The order of the low levels of two electrons on charges 3/2, 1/2 and 3/2 (line, R = 2.5 bohr)

Two electrons move in the continuum around fixed point charges: X(1), X(2) and X(3) lie on a line in that order, with spacing R, where R = 2.5. In atomic units Ĥ = h₁ + h₂ + 1/r₁₂, with h = −∇²/2 − (3/2)/r_X(1) − (1/2)/r_X(2) − (3/2)/r_X(3). Energies omit the Coulomb energy among the centres, 2·(3/4)/2.5 + (9/4)/5 = 1.05. The point group is D∞h, of whose rotations about the z axis only multiples of 45° are used to sort the states. Levels are numbered 1¹Σg⁺, 2¹Σg⁺, … in each sector. How much of their order can be proved?

Bounds are rounded outwards (lower ones down, upper ones up). Gaps come from the printed numbers.

The states of h below −0.4 are counted by the eigenvalues above 1 of its Birman–Schwinger kernel. Expanding that in 1155 Sturmians, with a bound on the rest, shows that eigenvalue number 18 is at most 0.956, so there are only 17: 4×σg + 3×σu + 3×πu + πg + δg. Gaussian orbitals |i⟩ approximate those, and 3×σg + πg + 2×σu + δg + 2×πu more allow for correlation. Bounds on their residuals prove h ≥ Σ eᵢ|i⟩⟨i| − 0.4(1 − P), where P projects on all 30. These are the main ones used below, with their radius about the centre of charge, their mean inverse distance from each kind of centre (which shows where they sit) and their e:

orbital | √⟨r²⟩ | ⟨1/r_X(1)⟩ | ⟨1/r_X(2)⟩ | e
1σg | 2.58 | 0.82 | 0.45 | −1.6499
1σu | 2.67 | 0.86 | 0.41 | −1.6226
2σg | 2.12 | 0.46 | 0.79 | −1.0235
1πu | 3.13 | 0.32 | 0.39 | −0.7870
3σg | 4.4 | 0.29 | 0.30 | −0.6485

Without repulsion a configuration has its bare energy, the sum of its e. A state with an electron outside P is only known to lie above −1.6499 − 0.4 = −2.0499, a ceiling on every bound from these orbitals. Bazley's projection restores part of the repulsion: by Cauchy–Schwarz, 1/r₁₂ is at least the operator that is (Q r₁₂ Q)⁻¹ on a set Q of configurations and 0 elsewhere, so that replacement lowers every level. Here Q holds all 900 products, and the true Ĥ in the same space gives upper bounds (20 s). Each gap is relative to the level's distance below the one-electron ion at −1.650.

level | leading configuration (uncertified) | its bare energy | lower | upper | gap
1¹Σg⁺ | (1σg)² 54% | −1.6499 − 1.6499 = −3.2998 | −3.062 | −3.061 | 0.071%
1³Σu⁺ | 1σg 1σu over 99% | −1.6499 − 1.6226 = −3.2725 | −3.061 | −3.059 | 0.14%
1¹Σu⁺ | 1σg 1σu 77% | −1.6499 − 1.6226 = −3.2725 | −2.562 | −2.523 | 4.5%
2¹Σg⁺ | (1σu)² 40% | −1.6226 − 1.6226 = −3.2452 | −2.558 | −2.520 | 4.4%
1³Σg⁺ | 1σg 2σg 96% | −1.6499 − 1.0235 = −2.6734 | −2.339 | −2.333 | 0.88%
2³Σu⁺ | 1σu 2σg 95% | −1.6226 − 1.0235 = −2.6461 | −2.312 | −2.307 | 0.76%
3¹Σg⁺ | 1σg 2σg 69% | −1.6499 − 1.0235 = −2.6734 | −2.244 | −2.215 | 5.1%
2¹Σu⁺ | 1σu 2σg 68% | −1.6226 − 1.0235 = −2.6461 | −2.237 | −2.209 | 5.0%
1³Πu | 1σg 1πu 82% | −1.6499 − 0.7870 = −2.4369 | −2.180 | −2.178 | 0.38%
1¹Πu | 1σg 1πu 77% | −1.6499 − 0.7870 = −2.4369 | −2.170 | −2.167 | 0.58%
1¹Πg | 1σu 1πu 71% | −1.6226 − 0.7870 = −2.4096 | −2.163 | −2.161 | 0.39%
1³Πg | 1σu 1πu 75% | −1.6226 − 0.7870 = −2.4096 | −2.159 | −2.157 | 0.39%
2³Σg⁺ | 1σg 3σg 68% | −1.6499 − 0.6485 = −2.2984 | −2.107 | −2.103 | 0.88%
4¹Σg⁺ | 1σg 3σg 62% | −1.6499 − 0.6485 = −2.2984 | −2.102 | −2.098 | 0.89%
3¹Σu⁺ | 1σu 3σg 49% | −1.6226 − 0.6485 = −2.2711 | −2.099 | −2.096 | 0.67%
3³Σu⁺ | 1σu 3σg 50% | −1.6226 − 0.6485 = −2.2711 | −2.097 | −2.094 | 0.68%

The same calculation puts every other level at −2.050 or above, so exactly 7·1 + 2·2 + 5·3 + 2·6 = 38 states lie lower, counting each level's spin and spatial degeneracy. The proved order is {1¹Σg⁺, 1³Σu⁺} < {1¹Σu⁺, 2¹Σg⁺} < 1³Σg⁺ < 2³Σu⁺ < {3¹Σg⁺, 2¹Σu⁺} < 1³Πu < 1¹Πu < 1¹Πg < 1³Πg < 2³Σg⁺ < {4¹Σg⁺, 3¹Σu⁺, 3³Σu⁺}, with chains of overlapping enclosures in braces. Within braces, 4¹Σg⁺ lies below 3³Σu⁺. Repulsion puts 2³Σu⁺ below 3¹Σg⁺, although 1σu 2σg starts 0.0273 above 1σg 2σg.

Separate Temple–Lehmann bounds with correlated Gaussians narrow 1¹Σg⁺ to [−3.06109679, −3.06109120], 1³Σu⁺ to [−3.05996534, −3.05996252] and 1¹Σu⁺ to [−2.5289449, −2.5289306]. That sharpens the order to 1¹Σg⁺ < 1³Σu⁺ < {2¹Σg⁺, 1¹Σu⁺} < 1³Σg⁺ < 2³Σu⁺ < {3¹Σg⁺, 2¹Σu⁺} < 1³Πu < 1¹Πu < 1¹Πg < 1³Πg < 2³Σg⁺ < {4¹Σg⁺, 3¹Σu⁺, 3³Σu⁺}. Within braces, 4¹Σg⁺ lies below 3³Σu⁺.

Where one configuration makes up at least half of both a triplet and a singlet of the same symmetry, the best of these enclosures test Hund's rule. The means are those of the pure configuration in each spin:

configuration | levels | ⟨r₁₂⟩ | ⟨1/r₁₂⟩ | singlet − triplet | lower level
1σg 1σu | 1³Σu⁺, 1¹Σu⁺ | 4.88, 1.50 | 0.215, 0.916 | [0.53101762, 0.53103474] | triplet
1σg 2σg | 1³Σg⁺, 3¹Σg⁺ | 3.16, 2.96 | 0.362, 0.485 | [0.089, 0.124] | triplet
1σu 2σg | 2³Σu⁺, 2¹Σu⁺ | 3.32, 2.95 | 0.360, 0.461 | [0.070, 0.103] | triplet
1σg 1πu | 1³Πu, 1¹Πu | 3.87, 3.67 | 0.307, 0.348 | [0.008, 0.013] | triplet
1σu 1πu | 1³Πg, 1¹Πg | 3.85, 3.81 | 0.308, 0.336 | [−0.006, −0.002] | singlet
1σg 3σg | 2³Σg⁺, 4¹Σg⁺ | 4.79, 4.74 | 0.251, 0.284 | [0.001, 0.009] | triplet